Classical Heisenberg spins on the close-packed bilayer, with J₁, J₁′, J₃, J₃′ and J₄

The infinite close-packed bilayer consists of the integer points (x, y, z) with z = 0 or 1 and x − y ≡ z mod 3, with metric R² = x² + xy + y² + 2z². Each site has a classical unit vector S in three dimensions, and H = Σ J Sᵢ·Sⱼ, counting each pair once, with couplings labelled by symmetry class.

class | R² | example | pairs per site
1 | 3 | (0,0,0) to (1,1,0), Δz = 0 | 3
1′ | 3 | (0,0,0) to (1,0,1), Δz = ±1 | 3/2
3 | 9 | (0,0,0) to (3,0,0), Δz = 0 | 3
3′ | 9 | (0,0,0) to (2,1,1), Δz = ±1 | 3
4 | 12 | (0,0,0) to (2,2,0) | 3

Bound the ground-state energy per site, E₀, for (J₁, J₁′, J₃, J₃′, J₄) = (3, −1, 1, 1, 1), (3, 3, 1, 1, 1), (5, 3, −2, 1, 1) and (−6, 2, 5, 1, 1).

Decimal bounds are rounded outwards (lower ones down, upper ones up). The field that saturates the spins is rounded up, and gaps come from the printed bounds.

The Luttinger–Tisza method relaxes |S| = 1 on every site to ⟨|S|²⟩ = 1 on average. The energy is then a quadratic form in Fourier modes, so E₀ ≥ min λ(k), where λ is the lowest eigenvalue of Λ = ½ Σ J e^(ik·r), summed over the separations r from one sublattice to another. Here k·r = ux + vy, and the sublattices are those of (0,0,0) and (1,0,1). The nonzero upper entries are
Λ₁₁ = Λ₂₂ = J₁(cos(2u−v) + cos(u+v) + cos(u−2v)) + J₃(cos 3u + cos(3u−3v) + cos 3v) + J₄(cos(4u−2v) + cos(2u+2v) + cos(2u−4v))
Λ₁₂ = (1/2)J₁′(e^(iu) + e^(−iv) + e^(i(−u+v))) + (1/2)J₃′(e^(i(3u−v)) + e^(i(2u+v)) + e^(i(u−3v)) + e^(i(−u−2v)) + e^(i(−2u+3v)) + e^(i(−3u+2v)))

Symmetric points of the zone, with some exact eigenvalues, are:
k₁ = (0°, 0°): (6J₁ − 3J₁′ + 6J₃ − 6J₃′ + 6J₄)/2, (6J₁ + 3J₁′ + 6J₃ + 6J₃′ + 6J₄)/2
k₂ = (120°, 0°): (6J₃ − 3J₁ − 3J₄)/2 (×2)
k₃ = (120°, 60°): (6J₄ − 2J₁ − J₁′ − 2J₃ − 2J₃′)/2, (J₁′ + 2J₃′ + 6J₄ − 2J₁ − 2J₃)/2

For (3, −1, 1, 1, 1), in terms of each class's mean C = ⟨Sᵢ·Sⱼ⟩, the energy per site is E = 9C₁ − (3/2)C₁′ + 3C₃ + 3C₃′ + 3C₄ ≥ −39/2. A squared sum of the spins a, b, c, … of a cluster is never negative, and averaging it over the cluster's symmetry images constrains these means. Brackets give the classes of its pairs. Elaborate squares can do better than simple ones, but are listed only where they match the best bound from λ.
On the regular tetrahedron a (2,−1,0), b (0,0,0), c (1,1,0), d (1,0,1) [ab, ac, bc in class 1; ad, bd, cd in 1′], ⟨|a + b + c − d|²⟩ = 4 + 6C₁ − 6C₁′, so L₁ = 2 + 3C₁ − 3C₁′ ≥ 0.
On the 6-site cluster a (2,−1,0), b (−2,1,0), c (0,3,0), d (1,0,1), e (−1,1,1), f (0,2,1) [de, df, ef in 1; ad, be, cf in 1′; ae, af, bd, bf, cd, ce in 3′; ab, ac, bc in 4], ⟨|a + b + c + d + e + f|²⟩ = 6 + 6C₁ + 6C₁′ + 12C₃′ + 6C₄, so L₂ = 1 + C₁ + C₁′ + 2C₃′ + C₄ ≥ 0.
On the regular hexagon a (2,−1,0), b (0,0,0), c (3,0,0), d (−1,2,0), e (2,2,0), f (0,3,0) [ab, ac, bd, ce, df, ef in 1; ad, ae, bc, bf, cf, de in 3; af, be, cd in 4], ⟨|a + b + c + d + e + f|²⟩ = 6 + 12C₁ + 12C₃ + 6C₄, so L₃ = 1 + 2C₁ + 2C₃ + C₄ ≥ 0.
On a (2,−1,0), b (0,0,0), c (3,0,0), d (1,1,0), e (2,2,0), f (0,3,0) [ab, ac, ad, bd, cd, ce, de, df, ef in 1; ae, bc, bf, cf in 3; af, be in 4], ⟨|a + b + c + d + e + f|²⟩ = 6 + 18C₁ + 8C₃ + 4C₄, so L₄ = 3 + 9C₁ + 4C₃ + 2C₄ ≥ 0. So E + 53/10 = L₁ + (3/2)L₂ + (9/10)L₃ + (3/10)L₄ ≥ 0.
In floating point, λ = 27/2, −3, −3/2 at the symmetric points. The least found is −4.8329, at k = (79.1°, 0°). A grid of N steps along each reciprocal period misses at most B(2π/N)²/8, where B sums bounds on Λ's second derivatives in those phases. With B = 50, the grids N = 8, 64, 8192 (refined only where needed, in interval arithmetic) have the least λ = −9/2, −4.8323, −4.8329, and so prove E₀ ≥ −8.4, −4.893, −4.8330, in 0.3 s.
Coplanar spins at azimuth k·r + φ on the site at r (one φ for each sublattice), with k = (79.1°, 0°), φ = (0°, 0°), all at polar angle 90° (as whenever none is given), have C = (−0.18343, 0.45940, −0.02683, −0.42654, −0.37760) and E ≤ −4.8328. So −4.8330 ≤ E₀ ≤ −4.8328. Relative to the size of the upper bound, the gaps were 303% (bonds), 9.7% (squares) and 0.0041% (Luttinger–Tisza, all from the grid and rounding). The lower bound used only ⟨|S|²⟩ = 1, so it holds for every mode. The uniform mode has eigenvalue 33/2, so at magnetization M, E ≥ −4.8330 + 21.333M², and a field h ≥ 42.67, which adds −hM, saturates the spins.

For (3, 3, 1, 1, 1), E = 9C₁ + (9/2)C₁′ + 3C₃ + 3C₃′ + 3C₄ ≥ −45/2.
On a (2,−1,0), b (0,0,0), c (1,1,0), d (2,2,0), e (0,3,0), f (1,0,1) [ab, ac, bc, cd, ce, de in 1; af, bf, cf in 1′; ad, be in 3; df, ef in 3′; ae, bd in 4], ⟨|a + b + c + d + e + f|²⟩ = 6 + 12C₁ + 6C₁′ + 4C₃ + 4C₃′ + 4C₄, so L₅ = 3 + 6C₁ + 3C₁′ + 2C₃ + 2C₃′ + 2C₄ ≥ 0. So E + 9/2 = (3/2)L₅ ≥ 0.
Here λ = 15/2, −3, −7/2 at the symmetric points. The least found is −4, at k = (60°, −30°). With B = 154/3, the grids N = 8, 64, 8192 have the least λ = −3.9808, −3.9988, −4, and so prove E₀ ≥ −8.0, −4.061, −4.0001, in 0.2 s.
Coplanar spins with k = (90°, −60°), φ = (0°, 120°) have C = (−1/6, −1/3, −1/3, −1/6, 1/6) and E = −4. So −4.0001 ≤ E₀ ≤ −4. The gaps were 463% (bonds), 13% (squares) and 0.0025% (Luttinger–Tisza, all from the grid and rounding).

For (5, 3, −2, 1, 1), E = 15C₁ + (9/2)C₁′ − 6C₃ + 3C₃′ + 3C₄ ≥ −63/2.
On (0,0,0), (1,1,0), (−1,2,0) [all pairs in class 1], ⟨|a + b + c|²⟩ = 3 + 6C₁, so L₆ = 1 + 2C₁ ≥ 0.
On the sites of L₁, ⟨|a + b + c + d|²⟩ = 4 + 6C₁ + 6C₁′, so L₇ = 2 + 3C₁ + 3C₁′ ≥ 0.
On (0,0,0), (2,2,0), (−2,4,0) [all pairs in class 4], ⟨|a + b + c|²⟩ = 3 + 6C₄, so L₈ = 1 + 2C₄ ≥ 0. So E + 31/2 = (3/2)L₂ + (21/4)L₆ + L₇ + (3/4)L₈ + 6(1 − C₃) ≥ 0.
Here λ = 9/2, −15, −5/2 at the symmetric points. The least found is −15.0258, at k = (120°, 1.7°). With B = 214/3, the grids N = 8, 64, 8192 have the least λ = −13.5208, −15.0204, −15.0258, and so prove E₀ ≥ −19.1, −15.107, −15.0259.
Coplanar spins with k = (120°, 1.7°), φ = (0°, −120°) have C = (−0.49957, −0.01698, 0.99736, 0.00760, −0.49818) and E ≤ −15.0258. So −15.0259 ≤ E₀ ≤ −15.0258. The gaps were 110% (bonds), 3.2% (squares) and 0.00067% (Luttinger–Tisza, all from the grid and rounding).

For (−6, 2, 5, 1, 1), E = −18C₁ + 3C₁′ + 15C₃ + 3C₃′ + 3C₄ ≥ −42.
On the centred triangle a (0,0,0), b (3,0,0), c (1,1,0), d (0,3,0) [ac, bc, cd in 1; ab, ad, bd in 3], L₉ = ⟨|a + b − 2c + d|²⟩ = 7 − 12C₁ + 6C₃ ≥ 0.
On the sites of L₉, ⟨|a + b − c + d|²⟩ = 4 − 6C₁ + 6C₃, so L₁₀ = 2 − 3C₁ + 3C₃ ≥ 0.
On a (2,−1,0), b (0,0,0), c (−2,1,0), d (0,3,0), e (1,0,1), f (−1,1,1) [ab, bc, ef in 1; ae, be, bf, cf in 1′; bd in 3; af, ce, de, df in 3′; ac, ad, cd in 4], ⟨|a + b + c + d + e + f|²⟩ = 6 + 6C₁ + 8C₁′ + 2C₃ + 8C₃′ + 6C₄, so L₁₁ = 3 + 3C₁ + 4C₁′ + C₃ + 4C₃′ + 3C₄ ≥ 0.
On the tetrahedron a (4,−2,0), b (0,0,0), c (2,2,0), d (1,0,1) [bd in 1′; ad, cd in 3′; ab, ac, bc in 4], L₁₂ = ⟨|a + 2b + c + d|²⟩ = 7 + 4C₁′ + 4C₃′ + 10C₄ ≥ 0. So E + 421/28 = (13/14)L₉ + (41/14)L₁₀ + (9/14)L₁₁ + (3/28)L₁₂ ≥ 0.
Here λ = −6, 45/2, 2 at the symmetric points. The least found is −14.3570, at k = (53.2°, 26.6°). With B = 332/3, the grids N = 8, 64, 8192 have the least λ = −14, −14.3532, −14.3570, and so prove E₀ ≥ −22.6, −14.49, −14.3571.
Coplanar spins with k = (53.2°, 26.6°), φ = (0°, −161.6°) have C = (0.45139, −0.76507, −0.19437, −0.04890, −0.29152) and E ≤ −14.3570. So −14.3571 ≤ E₀ ≤ −14.3570. The gaps were 193% (bonds), 4.7% (squares) and 0.00070% (Luttinger–Tisza, all from the grid and rounding).